Completing the square for H₆⁵⁺ as a trigonal antiprism

Nuclei 1–3 (charge 1) are at height z = 0.48, 0.48 from the z axis, at azimuths 0°, 120° and 240°; nuclei 4–6 (charge 1) are at height z = −0.48, 0.48 from the z axis, at azimuths 60°, 180° and 300°. They are held fixed. An electron in ℝ³, at distances r₁, …, r₆ from them, has H = −½Δ − 1/r₁ − … − 1/r₆ in atomic units. We bound its ground energy E from below by an inequality that holds point by point.

Bounds are rounded outwards (lower ones down, upper ones up), and the proved floor on W also leaves a small margin. Gaps, and the percentages of them closed, come from the printed numbers.

For any real vector field F, ‖∇ψ + Fψ‖² ≥ 0 shows that E is at least the infimum of W = V + ½div F − ½|F|², V being H's potential. With unit vectors uᵢ pointing away from the nuclei, div uᵢ = 2/rᵢ. So F = u₁ + u₂ + u₃ + u₄ + u₅ + u₆ cancels V exactly, but reaches |F| = 6 far away and proves only E ≥ −18.

The point group D₃d makes all 6 sites equivalent. The distances are
site | to 1 | to 2 | to 3 | to 4 | to 5 | to 6
1 | 0 | 0.831 | 0.831 | 1.07 | 1.36 | 1.07

Keep those cusps but let F = Σ fᵢuᵢ weaken with tᵢ = rᵢ/(rᵢ + 0.8). Then V + ½div F = Σ [(fᵢ − Zᵢ)/rᵢ + ½uᵢ·∇fᵢ], Zᵢ being the charges. Tuning the coefficients, and then searching among round ones nearby, gives
f₁ = 1 − 1.4t₁ − 2.3t₁² + 0.9t₁(t₂+t₃) + 0.8t₁(t₄+t₆) − 0.2t₁t₅,
and the others by symmetry. Far away every t is 1, so Σ fᵢ = 6×0.5 = 3 and W = −4.5. At some nearer points, in floating point, with W from the two rounded columns before it:
point | all tᵢ | all fᵢ | V + ½div F | ½F² | W
centroid | 0.46 0.46 0.46 0.46 0.46 0.46 | 0.55 0.55 0.55 0.55 0.55 0.55 | −6.120 | 0.000 | −6.120
midway 1–2 | 0.34 0.34 0.47 0.55 0.59 0.59 | 0.78 0.78 0.51 0.36 0.32 0.32 | −5.228 | 0.636 | −5.864
midway 1–4 | 0.40 0.50 0.55 0.40 0.55 0.50 | 0.69 0.49 0.39 0.69 0.39 0.49 | −5.334 | 0.683 | −6.017
0.8 beyond 1, seen from the centroid | 0.50 0.65 0.65 0.69 0.73 0.69 | 0.79 0.44 0.44 0.37 0.34 0.37 | −2.190 | 3.389 | −5.579
At a nucleus W stays finite, but can depend on the direction of approach: −5.08 ± 0.47 at 1. The lowest value that a search finds is −6.120, at the distances 0.68, 0.68, 0.68, 0.68, 0.68, 0.68 from the nuclei. Points prove nothing between them, so interval arithmetic covers space, up to symmetry, with about 30000 boxes, and proves W ≥ −6.13 in all of them and beyond. Hence E ≥ −6.13.

W is concave in the coefficients, so tuning them is a convex problem. The proved floors below come from unrounded coefficients, tuned with a penalty on their size and a margin far away to spare boxes; the last column is the optimum without those, on sample points and uncertified. If ten million boxes give no proof, the penalty is raised, and the table counts only the last try. Gaps are measured from the top of −5.92025 ≤ E ≤ −5.91951, which 19 Sturmian shells give in 2.3 s.
terms in fᵢ | coefficients | E ≥ | gap/(−E) | boxes | time | optimum
tᵢ | 1 | −8.79 | 48% | 1000 | 0.1 s | −8.75
up to tᵢ² | 2 | −7.74 | 31% | 3000 | 0.2 s | −7.66
up to tᵢ⁴ | 4 | −6.72 | 14% | 20000 | 0.5 s | −6.70
up to tᵢ², tᵢtⱼ | 5 | −6.1 | 3.0% | 50000 | 1.0 s | −6.08
up to tᵢ³, tᵢtⱼ | 6 | −5.986 | 1.1% | 700000 | 6.0 s | −5.983
up to tᵢ⁴, tᵢtⱼ, tᵢ²tⱼ, tᵢtⱼ² | 13 | −5.945 | 0.43% | 3000000 | 20 s | −5.943

From the optimum −7.66, two more powers of tᵢ close 55% of the gap, and the products tᵢtⱼ instead close 91%. Leaving out one product and its symmetric partners lowers the optimum −6.08 to −6.24 for t₁t₂ (0.831 apart) and −6.19 for t₁t₄ (1.07 apart), but widens the fourth row's optimal gap by under a fifth for t₁t₅ (1.36 apart).